Replacing the long-range repulsion in an 11-dot piece of the triangular lattice by a short-range lower bound

The dots, with one orbital each, lie on a triangular grid:

 1   2           3
   4   5   6   7   8
         9      10
          11

The 15 nearest-neighbour bonds are 1–2, 4–5–6–7–8, 1–4, 2–4, 2–5, 3–7, 3–8, 5–9, 6–9, 7–10, 8–10 and 9–11. The Hamiltonian is H = −t Σ hᵢⱼ + U Σ nᵢ↑nᵢ↓ + Σ Vᵢⱼnᵢnⱼ, where hᵢⱼ = Σσ (c†ᵢσ cⱼσ + h.c.) hops along a bond. Here t = 1 and U = 20, so energies are in units of t. The last sum has each pair of dots once. At r spacings apart, Vᵢⱼ is 8/r rounded to 0.01.

E₀ is the lowest energy of this finite extended Hubbard model with four electrons. How much of the repulsion can a short-range model keep, while staying below it as an operator?

Bounds are rounded outwards (lower ones down, upper ones up), and the uniform repulsion W is rounded down. Errors come from the printed numbers.

Up to one-body terms the repulsion is ½Σᵢⱼ Vᵢⱼnᵢnⱼ, with Vᵢᵢ = U. Some of its rows are:
dot 1: 20.00, 8.00, 2.00, 8.00, 4.62, 3.02, 2.22, 1.75, 3.02, 1.84, 2.22
dot 2: 8.00, 20.00, 2.67, 8.00, 8.00, 4.62, 3.02, 2.22, 4.00, 2.31, 2.67
dot 3: 2.00, 2.67, 20.00, 2.22, 3.02, 4.62, 8.00, 8.00, 3.02, 4.62, 2.67
dot 4: 8.00, 8.00, 2.22, 20.00, 8.00, 4.00, 2.67, 2.00, 4.62, 2.22, 3.02
dot 5: 4.62, 8.00, 3.02, 8.00, 20.00, 8.00, 4.00, 2.67, 8.00, 3.02, 4.00
dot 6: 3.02, 4.62, 4.62, 4.00, 8.00, 20.00, 8.00, 4.00, 8.00, 4.62, 4.62

Put xᵢ = nᵢ − ρᵢ, with ρ = (0.76, 0.24, 0.36, 0.24, 0.39, 0.19, 0.15, 0.49, 0.14, 0.15, 0.89) rounded from the density of H's numerical ground state, so that Σxᵢ = 0; all eigenvalues below are on such neutral vectors. If V − W is positive semidefinite on them, dropping ½x·(V − W)x can only lower the energy. This is Onsager's argument, and it leaves the repulsion W and a one-body potential. The simpler model's ground state, tried in the full H, also gives an upper bound. A uniform on-site W can be as large as V's least eigenvalue, 9.140, whose charge pattern is (0.26, −0.25, −0.12, −0.30, 0.61, −0.41, 0.41, −0.03, −0.15, −0.14, 0.11). With W = 9.14, the dropped term's mean in H's numerical ground state is spread over V's eigenvectors as follows.

eigenvalue v | ⟨x²⟩ along it | ½(v − 9.14)⟨x²⟩
9.140 | 0.3053 | 0.000
9.673 | 0.2042 | 0.054
10.336 | 0.3415 | 0.204
11.421 | 0.2599 | 0.296
12.007 | 0.1988 | 0.285
13.392 | 0.2185 | 0.465
14.862 | 0.1652 | 0.473
17.664 | 0.1054 | 0.449
23.078 | 0.0612 | 0.427
32.769 | 0.0577 | 0.682

A small semidefinite program then chooses, for each of three ranges, a W that is positive semidefinite on neutral vectors and makes that mean nearly least, and V − W ⪰ 0 is checked exactly after rounding. The longest-ranged W is not shown. The table has each entry where some W isn't 0.

dot or pair | V | W on-site | W up to one bond
1 | 20.00 | 9.48 | 15.21
2 | 20.00 | 11.61 | 15.33
3 | 20.00 | 11.33 | 15.23
4 | 20.00 | 11.30 | 15.62
5 | 20.00 | 7.04 | 13.92
6 | 20.00 | 10.33 | 12.66
7 | 20.00 | 8.05 | 15.37
8 | 20.00 | 10.47 | 16.31
9 | 20.00 | 8.88 | 12.22
10 | 20.00 | 8.92 | 14.15
11 | 20.00 | 11.51 | 14.32
1–2 | 8.00 | 0 | 3.75
1–4 | 8.00 | 0 | 3.94
2–4 | 8.00 | 0 | 3.91
2–5 | 8.00 | 0 | 2.89
3–7 | 8.00 | 0 | 3.91
3–8 | 8.00 | 0 | 3.93
4–5 | 8.00 | 0 | 3.14
5–6 | 8.00 | 0 | 2.37
5–9 | 8.00 | 0 | 2.30
6–7 | 8.00 | 0 | 2.64
6–9 | 8.00 | 0 | 1.67
7–8 | 8.00 | 0 | 4.34
7–10 | 8.00 | 0 | 3.40
8–10 | 8.00 | 0 | 3.52
9–11 | 8.00 | 0 | 2.29

Each interacting model's energy is certified by Cholesky factorization in every spin sector, in about 0.9 s. The best determinant found, with Sᶻ = 1, gives 14.043, which is 0.348 above the last row's upper bound. Errors are measured from that bound, as shares of this correlation energy.

W | largest eigenvalue of V − W | dropped term's mean in H's state | Σ⟨nᵢ↑nᵢ↓⟩ in the simpler model | E₀ ≥ | E₀ ≤ | lower bound's error
none (Hartree) | 32.77 | 12.099 | 1.22 | −12.994 | 48.525 | 7669%
uniform on-site | 23.63 | 3.335 | 0.07 | 7.070 | 15.760 | 1904%
on-site | 22.90 | 2.595 | 0.05 | 8.652 | 15.242 | 1449%
up to one bond | 8.55 | 0.753 | 0.02 | 12.193 | 13.964 | 432%
up to two bonds | 5.19 | 0.209 | 0.02 | 13.369 | 13.912 | 94%
all of V | 0.00 | 0.000 | 0.01 | 13.694 | 13.695 | –

A lower bound loses the dropped mean plus whatever the simpler model gains by relaxing: in the row “up to one bond”, 0.753 + 0.749 = 1.502. Cutting V off in the fluctuations x, while keeping the one-body potential, isn't safe. Taking U alone or U and the bonds' Vᵢⱼ as W leaves least eigenvalues of −10.86 and −11.56 in V − W, and gives energies of about 17.947 and 13.242, the first of which is above E₀. The uniform model's lowest state is a singlet, while the full model's is a triplet.